Density-matrix bounds for disulfane (HSSH) as the orbital space grows

The model geometry is C2, with these bond lengths in Å: S1–S2 2.07; S1–H1, S2–H2 1.36. Angle: H1–S1–S2 98°. Dihedral: H1–S1–S2–H2 −91°. H(M) is the Coulomb Hamiltonian of 10 electrons in the 5 highest filled orbitals of restricted Hartree–Fock/cc-pVDZ and the first M − 5 of their MP2 natural virtual orbitals, with 12 inner orbitals (6 a, 6 b) kept full. This finite model is defined by its integrals in double precision, and its lower bounds say nothing about the continuum.

Orbitals (C2 labels; main atomic weights; outer means beyond the valence shells):
1 (a): σ(S–S, S–H); S 3p 66%, H 1s 30%
2 (b): mixed; S 3p 69%, H 1s 19%
3 (a): σ(S1–S2); S 3p 90%, S 3s 9%
4 (b), 5 (a): mixed; S 3p 92%
6 (b): σ*(S1–S2); S 3p 82%
7 (a): σ*(S–H); H 1s 32%, S 3p 31%, non-valence 31%
8 (b): partly outer
9 (a), 10 (b): outer S d

E(M) is its lowest singlet eigenvalue, in millihartree (mEh) from the Hartree–Fock determinant Φ, at −796.2234 hartree. How tight are the lower bounds at M = 6, 8, 9 and 10, and does a bound for one space hold in the next?

Energy bounds are rounded outwards (lower ones down, upper ones up), and the tabulated MP2, CCSD and CCSD(T) energies towards E. The gaps and percentages that follow come from the printed numbers, and are rounded up where marked ≤.

⟨H⟩ is linear in the one- and two-electron density matrices (the moments), so its minimum under conditions that every state obeys is a lower bound, here certified in interval arithmetic. The minimizing moments are called the optimum. With annihilators a, occupations n = a†a and their total N, ⟨B†B⟩ ≥ 0 for any linear combination B of monomials aa (D), a†a† (Q) or a†a (G). For aaa (T1) or a†aa (T2), the three-electron terms cancel in ⟨B†B + BB†⟩ ≥ 0. The moments are spin-invariant, and obey the sum rules ⟨X(N − 10)⟩ = ⟨XS_z⟩ = 0 for X = 1 or a†a.

The MP2 occupations of orbitals 6 to 10 are 0.026, 0.019, 0.019, 0.013, 0.013. Full CI gives the trial states Ψ, which are numerically exact.
M | determinants | totally symmetric singlet functions | distinct moments | E ≤
6 | C(6,5)² = 36 | 12 | 201 | −12.1054
8 | C(8,5)² = 3,136 | 600 | 580 | −39.9234
9 | C(9,5)² = 15,876 | 2,676 | 906 | −55.137
10 | C(10,5)² = 63,504 | 9,752 | 1,355 | −71.84

Lower bounds, each with its gap over the correlation energy −E(M) and its seconds (– was not run):
M | DQ | DQG | DQG+T1 | DQG+T1+T2
6 | −12.1056 (≤ 0.0017%, 0.02) | −12.1055 (≤ 0.00083%, 0.05) | −12.1055 (≤ 0.00083%, 0.09) | −12.1055 (≤ 0.00083%, 0.5)
8 | −154.2 (286%, 0.1) | −47.61 (19%, 0.3) | −44.52 (12%, 0.5) | −40.0633 (0.35%, 4.4)
9 | −373 (576%, 0.4) | −72.49 (31%, 0.6) | −61.38 (11%, 1.5) | −55.426 (0.52%, 13)
10 | −716 (897%, 1.1) | −98.5 (37%, 1.3) | −81.25 (13%, 3.4) | –
At M = 6 there are only two holes, for which Q is exact.

At M = 8 (moments are uncertified), the DQG optimum violates T1, for example on orbitals 3 [σ(S1–S2)], 5 [mixed], 6 [σ*(S1–S2)] and 8 [partly outer]. Take B₁ = a₅↑a₃↓a₃↑, B₂ = a₆↓a₆↑a₅↑, B₃ = a₈↓a₈↑a₅↑ and B₄ = a₈↓a₆↑a₅↑ (braces are anticommutators).
rounded mean of | Ψ | DQG
{B₁†, B₁} = n₃↑n₃↓n₅↑ + (1−n₃↑)(1−n₃↓)(1−n₅↑) = 1 − n₃↑ − n₃↓ − n₅↑ + n₃↑n₃↓ + n₃↑n₅↑ + n₃↓n₅↑ | 0.98123 | 0.97947
{B₂†, B₂} = n₅↑n₆↑n₆↓ + (1−n₅↑)(1−n₆↑)(1−n₆↓) | 0.01313 | 0.01228
{B₃†, B₃} = n₅↑n₈↑n₈↓ + (1−n₅↑)(1−n₈↑)(1−n₈↓) | 0.00669 | 0.00525
{B₄†, B₄} = n₅↑n₆↑n₈↓ + (1−n₅↑)(1−n₆↑)(1−n₈↓) | 0.00279 | 0.00280
{B₁†, B₂} = [n₅↑ + (1−n₅↑)]a†₃↑a†₃↓a₆↓a₆↑ = a†₃↑a†₃↓a₆↓a₆↑ | −0.07415 | −0.07172
{B₁†, B₃} = [n₅↑ + (1−n₅↑)]a†₃↑a†₃↓a₈↓a₈↑ = a†₃↑a†₃↓a₈↓a₈↑ | −0.01127 | −0.01114
{B₁†, B₄} = [n₅↑ + (1−n₅↑)]a†₃↑a†₃↓a₈↓a₆↑ = a†₃↑a†₃↓a₈↓a₆↑ | −0.01593 | −0.02449
{B₂†, B₃} = [n₅↑ + (1−n₅↑)]a†₆↑a†₆↓a₈↓a₈↑ = a†₆↑a†₆↓a₈↓a₈↑ | 0.00369 | 0.00600
{B₂†, B₄} = [n₅↑n₆↑ − (1−n₅↑)(1−n₆↑)]a†₆↓a₈↓ = −(1 − n₅↑ − n₆↑)a†₆↓a₈↓ | 0.00041 | −0.00013
{B₃†, B₄} = [n₅↑n₈↓ − (1−n₅↑)(1−n₈↓)]a†₈↑a₆↑ = −(1 − n₅↑ − n₈↓)a†₈↑a₆↑ | −0.00018 | 0.00120
For B = B₁ + 9B₂ − 10B₃ + 10B₄, the last column gives ⟨B†B + BB†⟩ = 0.97947 + 81×0.01228 + 100×0.00525 + 100×0.00280 − 18×0.07172 + 20×0.01114 − 20×0.02449 − 180×0.00600 − 180×0.00013 − 200×0.00120 = −0.12221, against 1.01046 in Ψ. Alone, this 4×4 block gains next to nothing.

At M = 8, the DQG optimum violates T2, for example on orbitals 1 [σ(S–S, S–H)], 5 [mixed], 7 [σ*(S–H)] and 8 [partly outer]. Take B₁ = a†₁↓a₈↑a₇↑, B₂ = a†₈↓a₇↑a₅↑ and B₃ = a†₇↓a₈↑a₅↑.
rounded mean of | Ψ | DQG
{B₁†, B₁} = (1−n₁↓)n₇↑n₈↑ + n₁↓(1−n₇↑)(1−n₈↑) = n₁↓ − n₁↓n₇↑ − n₁↓n₈↑ + n₇↑n₈↑ | 0.9773 | 0.9833
{B₂†, B₂} = n₅↑n₇↑(1−n₈↓) + (1−n₅↑)(1−n₇↑)n₈↓ | 0.0074 | 0.0067
{B₃†, B₃} = n₅↑(1−n₇↓)n₈↑ + (1−n₅↑)n₇↓(1−n₈↑) | 0.0055 | 0.0020
{B₁†, B₂} = −[n₇↑ + (1−n₇↑)]a†₈↑a†₈↓a₅↑a₁↓ = −a†₈↑a†₈↓a₅↑a₁↓ | −0.0011 | 0.0070
{B₁†, B₃} = [n₈↑ + (1−n₈↑)]a†₇↑a†₇↓a₅↑a₁↓ = a†₇↑a†₇↓a₅↑a₁↓ | 0.0159 | 0.0283
{B₂†, B₃} = −[n₅↑ + (1−n₅↑)]a†₇↑a†₇↓a₈↓a₈↑ = −a†₇↑a†₇↓a₈↓a₈↑ | −0.0042 | −0.0040
For B = B₁ − 10B₂ − 18B₃, the last column gives ⟨B†B + BB†⟩ = 0.9833 + 100×0.0067 + 324×0.0020 − 20×0.0070 − 36×0.0283 − 360×0.0040 = −0.2975, against 1.4369 in Ψ. Alone, this 3×3 block gives E ≥ −47.54, closing 0.9% of the gap.

At M = 9, the DQG optimum violates T1, for example on orbitals 3 [σ(S1–S2)], 6 [σ*(S1–S2)], 8 [partly outer] and 9 [outer S d]. Take B₁ = a₉↑a₈↑a₃↑ and B₂ = a₉↑a₆↑a₃↑.
rounded mean of | Ψ | DQG
{B₁†, B₁} = n₃↑n₈↑n₉↑ + (1−n₃↑)(1−n₈↑)(1−n₉↑) = 1 − n₃↑ − n₈↑ − n₉↑ + n₃↑n₈↑ + n₃↑n₉↑ + n₈↑n₉↑ | 0.0089 | 0.0092
{B₂†, B₂} = n₃↑n₆↑n₉↑ + (1−n₃↑)(1−n₆↑)(1−n₉↑) | 0.0023 | −0.0001
{B₁†, B₂} = [n₃↑n₉↑ − (1−n₃↑)(1−n₉↑)]a†₈↑a₆↑ = −(1 − n₃↑ − n₉↑)a†₈↑a₆↑ | −0.0019 | −0.0028
The last column's −0.0001 for B₂ is already impossible, and the cross term makes it worse. For B = B₁ + 3B₂, ⟨B†B + BB†⟩ = 0.0092 − 9×0.0001 − 6×0.0028 = −0.0085, against 0.0182 in Ψ. Alone, this 2×2 block gives E ≥ −72.47, closing 0.1% of the gap.

At M = 9, the DQG optimum violates T2, for example on orbitals 3 [σ(S1–S2)], 4 [mixed], 6 [σ*(S1–S2)] and 9 [outer S d]. Take B₁ = a†₄↓a₉↑a₃↓ and B₂ = a†₉↓a₉↑a₆↓.
rounded mean of | Ψ | DQG
{B₁†, B₁} = n₃↓(1−n₄↓)n₉↑ + (1−n₃↓)n₄↓(1−n₉↑) = n₄↓ − n₃↓n₄↓ + n₃↓n₉↑ − n₄↓n₉↑ | 0.0109 | 0.0087
{B₂†, B₂} = n₆↓n₉↑(1−n₉↓) + (1−n₆↓)(1−n₉↑)n₉↓ | 0.0039 | 0.0015
{B₁†, B₂} = [n₉↑ + (1−n₉↑)]a†₃↓a†₉↓a₆↓a₄↓ = a†₃↓a†₉↓a₆↓a₄↓ | −0.0029 | −0.0044
In the last column the cross term's size exceeds the Cauchy–Schwarz limit √(0.0087×0.0015) = 0.0036. For B = B₁ + 2B₂, ⟨B†B + BB†⟩ = 0.0087 + 4×0.0015 − 4×0.0044 = −0.0029, against 0.0149 in Ψ. Alone, this 2×2 block gains next to nothing.

The best bounds enclose the fall in E at each step. The last two columns name the first trial state that lies below the smaller space's lower bound.
step | at least | at most | undercuts DQG | undercuts DQ
6 → 8 | −12.1055 − (−39.9234) = 27.8179 | −12.1054 − (−40.0633) = 27.9579 | M = 8 | M = 8
8 → 9 | −40.0633 − (−55.137) = 15.0737 | −39.9234 − (−55.426) = 15.5026 | M = 9 | none here
9 → 10 | −55.426 − (−71.84) = 16.414 | −55.137 − (−81.25) = 26.113 | none here | none here
So a bound does not carry over: the best one for M = 6, 8 or 9 is provably false in the next space.

Floating-point approximations, and the side of E(M) on which the bounds put them:
M | MP2 | CCSD | CCSD(T)
6 | −7.9 above | −12.1055 undecided | −12.1055 undecided
8 | −27.5 above | −39.70 above | −39.855 above
9 | −40.8 above | −54.75 above | −55.030 above
10 | −55.9 above | −71.26 above | −71.70 above
With all 29 virtual orbitals, MP2 gives −180.5.